Three charged spinless bosons on a sphere around a monopole

Three charged spinless bosons move on a continuous sphere of radius R = 2 bohr, pierced evenly by two flux quanta (all Landau levels, no Zeeman term). In units of R and ħ²/mR², and with kinetic momenta π, H = Σ½πᵢ² + ΣV over three pairs, with V = 2/r along the chord r. E is the lowest level with L = 3.

Bounds are rounded outwards (lower ones down, upper ones up); a tiny safety margin can shift even round values. Gaps come from the printed numbers.

Shells l = 1, 2, 3, 4, … have energies 0.5, 2.5, 5.5, 9.5, … This symmetry first occurs in the configuration (1)³, and has 1, 1, 2, 2, 1, 3, 4, … multiplets at kinetic energies 1.5, 3.5, 5.5, 6.5, 7.5, 8.5, 10.5, … So r ≤ 2 gives E ≥ 1.5 + 3 × 1 = 4.5.

In Legendre polynomials 1/r = ΣPₖ and r = 4/3 − (4/5)P₁ − (4/21)P₂ − (4/45)P₃ − … By exchange symmetry and angular momentum J, that state and the first of some other symmetries have these numbers of pairs.
pair | J | ⟨1/r⟩ = ⟨P₀⟩ + ⟨P₁⟩ + … | ⟨r⟩ | L = 3 | L = 1 | L = 4 | L = 0
(1)², symmetric | 0 | 1 − 1/2 + 1/10 = 3/5 | 12/7 | 0 | 5/3 | 0 | 0
(1)², symmetric | 2 | 1 + 1/4 + 1/100 = 63/50 | 198/175 | 3 | 4/3 | 1 | 1
(1)(2), symmetric | 1 | 1 − 1/5 − 1/5 + 3/35 = 24/35 | 32/21 | 0 | 0 | 0 | 2
(1)(2), symmetric | 3 | 1 + 7/15 + 3/35 + 1/245 = 1144/735 | 416/441 | 0 | 0 | 2 | 0
For L = 3, first order is 1.5 + 2 × (3.7800), so E ≤ 9.061. Bazley's V ≥ Π(ΠV⁻¹Π)⁻¹Π, with Π projecting on this configuration, puts 1/⟨r⟩ for ⟨1/r⟩, giving 1.5 + 2 × (2.6515) ≈ 6.803, but the untouched levels start at 3.5, so only that much is proved.

Projecting V + c on all products under a kinetic cut leaves the others above cut − 3c. For example 1/(V + 13.4) ≈ 0.0657 − 0.00668P₁ − 0.00536P₂ − 0.00444P₃ − … Against Rayleigh–Ritz there, relative to the Coulomb shift 5.63:
cut | multiplets | c | lower | upper | gap | time
5.5 | 2 | 0 | 5.500 | 7.560 | 37% | 4 ms
8.5 | 7 | 0.4 | 6.974 | 7.277 | 5.4% | 9 ms
13.5 | 19 | 2.1 | 7.045 | 7.159 | 2.0% | 20 ms
20.5 | 40 | 4.4 | 7.070 | 7.140 | 1.2% | 30 ms
30.5 | 83 | 7.7 | 7.084 | 7.131 | 0.83% | 0.13 s
47.5 | 172 | 13.4 | 7.093 | 7.125 | 0.57% | 1.4 s
At the last cut c = 0 would give 7.072. Altogether 7.093 ≤ E ≤ 7.125. In the trial state's main configurations, the projected (and trial) state has weight 0.664 (0.650) in (1)³, 0.291 (0.299) in (1)²(2), 0.014 (0.016) in (1)²(3), 0.012 (0.012) in (1)(2)² and 0.009 (0.010) in (2)³, and its pairs average P₁ ≈ −0.124 (−0.130), P₂ ≈ −0.067 (−0.069) and P₃ ≈ −0.009 (−0.010).

The same method encloses those other symmetries' lowest levels.
symmetry | first in | first order | lowest level | against E
L = 1 | (1)³ | 1.5 + 2 × (1.0000 + 1.6800) ≈ 6.860 | [6.144, 6.169] | 0.924 to 0.981 below
L = 4 | (1)²(2) | 3.5 + 2 × (1.2600 + 3.1129) ≈ 12.246 | [9.926, 9.999] | 2.801 to 2.906 above
L = 0 | (1)²(2) | 3.5 + 2 × (1.2600 + 1.3714) ≈ 8.763 | [8.240, 8.262] | 1.115 to 1.169 above